Josephson array at offset charge 1/3 on the face-centred cubic lattice: moment bootstrap

On the infinite face-centred cubic lattice, each site has a phase θ and an integer charge n = −i∂/∂θ. A site has 12 neighbours. With ν = n − 1/3 and θ_ij = θ_i − θ_j,
H = ½ Σ ν_i² − 0.02 Σ_⟨ij⟩ cos θ_ij.
Bound the ground-state energy per site, e.

Bounds and proved ranges are rounded outwards (lower ends down, upper ends up). Gaps come from the rounded bounds.

A first lower bound is an uncertainty relation. Let C + iS = 0.02 Σ_j exp i(θ − θ_j) around a site, so that C² + S² ≤ 0.0576. For A = ν − i(0.9)S, A†A ≥ 0 reads ν² ≥ 0.9C − 0.81S². A site's energy is at least ½ν² − ½C ≥ 0.405C² − 0.05C − 0.023328, so e ≥ −0.025. Using instead ν² ≥ 1/9 and C ≤ 0.24 gives −29/450.

Trial states give the upper bounds 1/18 from mean-field theory, which has n = 0; 0.05525 from a product of clusters of 4 sites. A pair gas starts from n = 0 everywhere, with energy 0.05556. Exciting a bond to the normalized first-order correction to its two sites costs Δ = 1, with matrix element τ = 0.01√2. Let ψ be the square root of a distribution that excites disjoint bonds with weight y² each, y = 0.014. As ψ ≥ 0 and no off-diagonal element of H is positive, other hops can be dropped, and a bond that is excited with probability w adds at most w(Δ − 2τ/y). The monomer–dimer recursion gives w ≥ 0.0001951. With 6 bonds per site that adds at most −0.00119, so e ≤ 0.05437.

The bootstrap works with the moments of a large periodic lattice's ground state, which stays a ground state when averaged over the space group, complex conjugation and the global phase. Let 1 be a neighbour of site 0, with a prime for another such neighbour, and average over the choices. Products are Weyl-ordered. Then
e = ½⟨ν²⟩ − 0.12⟨cos(θ₀ − θ₁)⟩.
Minimizing this under constraints that the ground state obeys gives a lower bound. For any operators O, the matrix ⟨O†O′⟩ is positive (positivity), and ⟨[H, O]⟩ = 0 (stationarity). As no O can lower the energy, the matrix G(O, O′) = ½⟨O†[H, O′] + O′†[H, O]⟩ is positive too (stability). For example,
⟨[H, ν₀ exp i(θ₀ − θ₁)]⟩ = −0.01 − 0.11⟨cos(θ₁ − θ₁′)⟩ − ⟨ν₀ν₁ cos(θ₀ − θ₁)⟩ + ⟨ν₀² cos(θ₀ − θ₁)⟩ + 0.01⟨cos(2θ₀ − 2θ₁)⟩ + 0.11⟨cos(2θ₀ − θ₁ − θ₁′)⟩ = 0
G(exp(iθ), exp(iθ)) = 1/2 + ⟨ν⟩
G(exp(−iθ), exp(−iθ)) = 1/2 − ⟨ν⟩
G(exp i(θ₀ − θ₁), exp i(θ₀ − θ₁)) = 1

The first rung is positivity for the operators 1, ν₀, and ν_j and exp ±iθ_0j for the 12 neighbours j of site 0. Later rungs add stationarity and stability, which grow with the moments in use, and these groups of operators (not counting any that the first rung has):
phases (13 operators): exp iθ within one step
doubles (24 operators): exp 2iθ_ij on bonds at site 0
kicks (148 operators): exp iθ_i times 1, ν_i, ν_j or exp iθ_ij, and adjoints, on the same bonds
currents (48 operators): ν_i exp ±iθ_ij there
integers: ⟨O†N(N − 1)O′⟩ is positive for phase factors O, as N = n₀ or n₀ + n_j is a whole number
Each dual certificate is checked in interval arithmetic. Its residual is controlled by a priori bounds from ⟨ν²⟩ ≤ 0.36, which holds because e is at most the energy of n = 0.

Each row keeps the earlier constraints. Where there was a choice, the first column shows the gap that each candidate would leave, and the best was taken. Gaps to 0.05437 are relative to the best trial state's gain over the state n = 0, which is 1/18 − 0.05437 ≈ 0.00119.
gap if added | added | moments | largest matrix | e ≥ | gap | seconds (other candidates excluded)
– | first rung | 20 | 38 | −0.00977 | 5390% | 0.02
phases 5390%, doubles 5260%, kicks 4724%, currents 4724%, integers 1188%, stationarity 5390%, stability 5390% | integers | 178 | 38 | 0.04023 | 1188% | 0.08
phases 1055%, doubles 1178%, kicks 94%, currents 93%, stationarity 947%, stability 1188% | currents | 188 | 86 | 0.05326 | 93% | 0.3
phases 80%, doubles 91%, kicks 79%, stationarity 71%, stability 93% | stationarity | 188 | 86 | 0.05352 | 71% | 0.2
phases 69%, doubles 63%, kicks 66%, stability 71% | doubles | 219 | 110 | 0.05362 | 63% | 0.3
phases 63%, kicks 63%, stability 63% | phases | 219 | 110 | 0.05362 | 63% | 0.5
kicks 63%, stability 62% | stability | 232 | 110 | 0.05363 | 62% | 0.6
– | kicks | 232 | 110 | 0.05363 | 62% | 0.9
The last rung has 13 stationarity equations. Its gap is 4718% without integers, 75% without stationarity, 74% without currents, 65% without doubles, 63% without stability and still 62% without kicks or without phases.

Some optimal moments of the first and last rungs follow. They are uncertified, and quantities at an optimum use their unrounded values. Extremizing a moment on the last rung, with the energy held below the best trial state's, proves a range for it. A dash marks a first-rung moment that isn't in e.
moment | first rung | last rung | proved range
⟨ν⟩ | – | −0.327 | −0.335 to −0.284
⟨ν²⟩ | 0.023 | 0.119 | 0.113 to 0.136
⟨cos(θ₀ − θ₁)⟩ | 0.175 | 0.050 | 0.017 to 0.111
⟨ν₀ν₁⟩ | – | 0.106 | 0.079 to 0.113
⟨cos(2θ₀ − 2θ₁)⟩ | – | −0.001 | −0.011 to 0.009
The bounds leave open whether the mean charge ⟨n⟩ = ⟨ν⟩ + 1/3 is exactly 0. In all, 0.05363 ≤ e ≤ 0.05437. Fitted to the last rung's moments, the operator A ≈ ν₀ + 0.33 − 0.03i Σ_j sin θ_0j − 0.0004i Σ_j sin 2θ_0j has ⟨A†A⟩ = 0.0037 before rounding, against 0.12 for its first term alone, so its square is a nearly tight constraint.

With integers, currents, stationarity, doubles and phases added, at other Josephson couplings:
factor | e ≥ | trial state's e | ⟨ν⟩
1/4 | 0.0554740 | 0.0554806 | −0.33336 to −0.33327
1/2 | 0.055196 | 0.055256 | −0.33351 to −0.33258
2 | 0.022 | 0.038 | −0.32 to 0.10
4 | −0.089 | −0.058 | −0.28 to 0.24